Delsarte–Yudin and Cohn–Woo three-point bounds for 30 particles on the sphere S⁸ with the Riesz repulsion 1/r²

N = 30 classical particles lie on the unit sphere in ℝ⁹, and r is the chord between two. The energy E sums 1/r² over all 435 pairs, and E₀ is its minimum.

Bounds are rounded outwards (lower ones down, upper ones up) after allowing for numerical error, which can move even a round value. The percentages that pairs and triples leave or close come from the printed bounds.

With t = x·y = 1 − r²/2, a pair has f(t) = 1/(2 − 2t). The zonal polynomials of S⁸ are P₁ = t, P₂ = (9t² − 1)/8, P₃ = (11t³ − 3t)/8, P₄ = (143t⁴ − 66t² + 3)/80, … By the addition theorem, each structure factor S_k = 1 + (1/15) Σ_pairs P_k(t) is a sum of squares. For h = Σ c_k P_k,
E = 450 c₀ − 15 h(1) + Σ_pairs (f − h) + 15 Σ_(k≥1) c_k S_k,
so E₀ ≥ 450 c₀ − 15 h(1) if h ≤ f and c₁, c₂, … ≥ 0.

Where should h touch f? The uniform moments are ⟨t^j⟩ = 0, 1/9, 0, 1/33, … If S₁ to S_m vanished, a particle's 29 partners would have Σ t^j = 30⟨t^j⟩ − 1 = −1, 7/3, −1, −1/11, … up to j = m. Rule m, the Gauss or Radau quadrature for these sums, puts w partners at each root t of a polynomial. As f's derivatives are nonnegative, its Hermite interpolant there is an h ≤ f. Each has c_k ≥ 0, and proves E₀ ≥ 15 Σ w f. The last column is the rule's own 1 + Σ w P_(m+1)(t), which no real configuration can make negative. All entries are calculated from the unrounded t and w.
m | polynomial | t (w) | f(t) | lower bound | S_(m+1)
1 | 29t + 1 | −1/29 (29) | 0.4833 | 210.2 | −2.6
2 | (t + 1)(21t − 1) | −1 (2.27), 1/21 (26.73) | 0.2500, 0.5250 | 218.99 | −1.7
3 | 15t² + 6t − 1 | −0.527 (7.15), 0.127 (21.85) | 0.3275, 0.5725 | 222.749 | 1.2
At m = 4, the rule has a root outside (−1, 1). Rule 3 has S₅ = 1.7, S₆ = 0.80, S₇ = 0.67, S₈ = 1.1, S₉ = 1.1, and nothing negative up to k = 16, so by duality those degrees add nothing.

For an explicit h of degree 3, round the nodes to −0.5, −0.5, 0.1, 0.1 (doubled where h is tangent). Calculated unrounded and shown to 5 decimals, f's divided differences are
order 0: 0.33333, 0.33333, 0.55556, 0.55556
order 1: 0.22222, 0.37037, 0.61728
order 2: 0.24691, 0.41152
order 3: 0.27435
h = 0.33333 + 0.22222(t + 0.5) + 0.24691(t + 0.5)² + 0.27435(t + 0.5)²(t − 0.1)
= 0.49931 + 0.51029t + 0.49383t² + 0.27435t³
= 0.55418 + 0.58511 P₁ + 0.43896 P₂ + 0.19953 P₃.
Here f − h = (t + 0.5)²(t − 0.1)² f⁽⁴⁾(ξ)/24 ≥ 0, h(1) = 1.77778 and E₀ ≥ 222.71.

Could real particles follow rule 3? Call its shells A, B. The polynomials ℓ_a = Σ ℓ_ak P_k that are 1 on shell a and 0 on the others are 0.1938 − 1.5309 P₁, 0.8062 + 1.5309 P₁. Sums of their products would be uniform averages, so a pair in shell c, at t, would carry 30 Σ ℓ_ak ℓ_bk P_k(t)/n_k − ℓ_a(1)δ_bc − ℓ_b(1)δ_ac triangles with the other sides a and b, where n_k = 1, 9 counts harmonics. The table uses the unrounded t and ℓ.
ab on c | Gram determinant | count
AA on A | −0.124 | −0.313
AB on A | 0.5 | 6.464
BB on A | 0.674 | 15.384
AA on B | 0.5 | 2.116
AB on B | 0.674 | 5.036
BB on B | 0.956 | 15.813
The count is negative for AA on A. About one particle, each of its B partners would see others at azimuthal cosines −0.551 (×5.036), 0.112 (×15.813), so (from the unrounded values) their structure factors on S⁷ would start 0, 0, 0.25, 1.24, 1.64, 0.74.

For three distinct particles x, y, z let u = x·y, v = x·z, p = y·z − uv and q = (1 − u²)(1 − v²). The zonal polynomials of the azimuths about x become Q₀ = 1, Q₁ = p, Q₂ = (8p² − q)/7, Q₃ = (10p³ − 3pq)/7, Q₄ = (40p⁴ − 20p²q + q²)/21, Q₅ = (56p⁵ − 40p³q + 5pq²)/21, … Averaged over triples, M_k[i, j] = 28⟨u^i v^j Q_k⟩ + ⟨u^(i+j) (1 − u²)^k⟩ is positive semidefinite, by the same addition theorem, and the Gram determinant requires q ≥ p². A semidefinite program adds this up to total degree D, and interval arithmetic verifies its bound.
D | moments | nearest shells t (w) with w > 0.06, uncertified | lower bound | seconds
6 | 22 | −0.52 (7), −0.04 (1.2), 0.13 (20.8) | 222.811 | 0.2
8 | 40 | −0.57 (5.2), −0.29 (2.7), 0.13 (20.8), 0.38 (0.4) | 223.040 | 0.7
10 | 66 | −0.73 (0.4), −0.54 (5.6), −0.02 (7.5), 0.16 (15.2), 0.35 (0.2) | 223.089 | 0.6
12 | 101 | −0.76 (0.3), −0.55 (5.4), −0.28 (1.1), 0.03 (10.4), 0.19 (11.9) | 223.105 | 3.2
14 | 146 | …, −0.6 (3.5), −0.45 (2.8), 0.004 (8.7), 0.17 (13.6), 0.31 (0.3) | 223.110 | 16
16 | 203 | …, −0.48 (3.3), −0.11 (1.6), 0.04 (8.7), 0.18 (12.1), 0.29 (0.4) | 223.120 | 34

The best of 1000 numerical descents has, numerically, 2 kinds of site (20 + 10). Its pairs lie at t = −0.60720 (×40), −0.60692 (×30), −0.29775 (×25), −0.03585 (×100), 0.10331 (×100), 0.12218 (×20), 0.19654 (×60), 0.23261 (×60), where f = 0.3111, 0.3112, 0.3853, 0.4827, 0.5576, 0.5696, 0.6223, 0.6516 (at the unrounded t). Its verified energy gives 223.120 ≤ E₀ ≤ 223.266. Random positions average 253.75, so the correlation energy (the amount that the upper bound saves) is 30.48. Pairs alone leave 1.7% of the correlation energy. Triples close 12.0% of that at D = 6, 56.3% at D = 8, 65.8% at D = 10, 68.9% at D = 12, 69.8% at D = 14 and 71.8% at D = 16, leaving 0.48%.

At D = 8 the gain over pairs (uncertified) falls to 50% without M₀, 26% without M₁ and 56% without M₂. It stays above 95% without any one of q ≥ p², M₃ and M₄. At D = 16, S₁ to S₅ are 0, 0.0030, 0.0049, 1.3, 1.5 in the relaxed optimum (where 0 means under 10⁻⁴) and 0, 0.0055, 0.0029, 1.3, 1.5 in the trial. On the trial, the certificate's slack comes from penalized triangles (49%), M₃ (25%), M₂ (19%) and smaller terms (7%). No pair's slack can exceed the gap, so interval bounds on it show that a ground state has every r ≥ 0.38.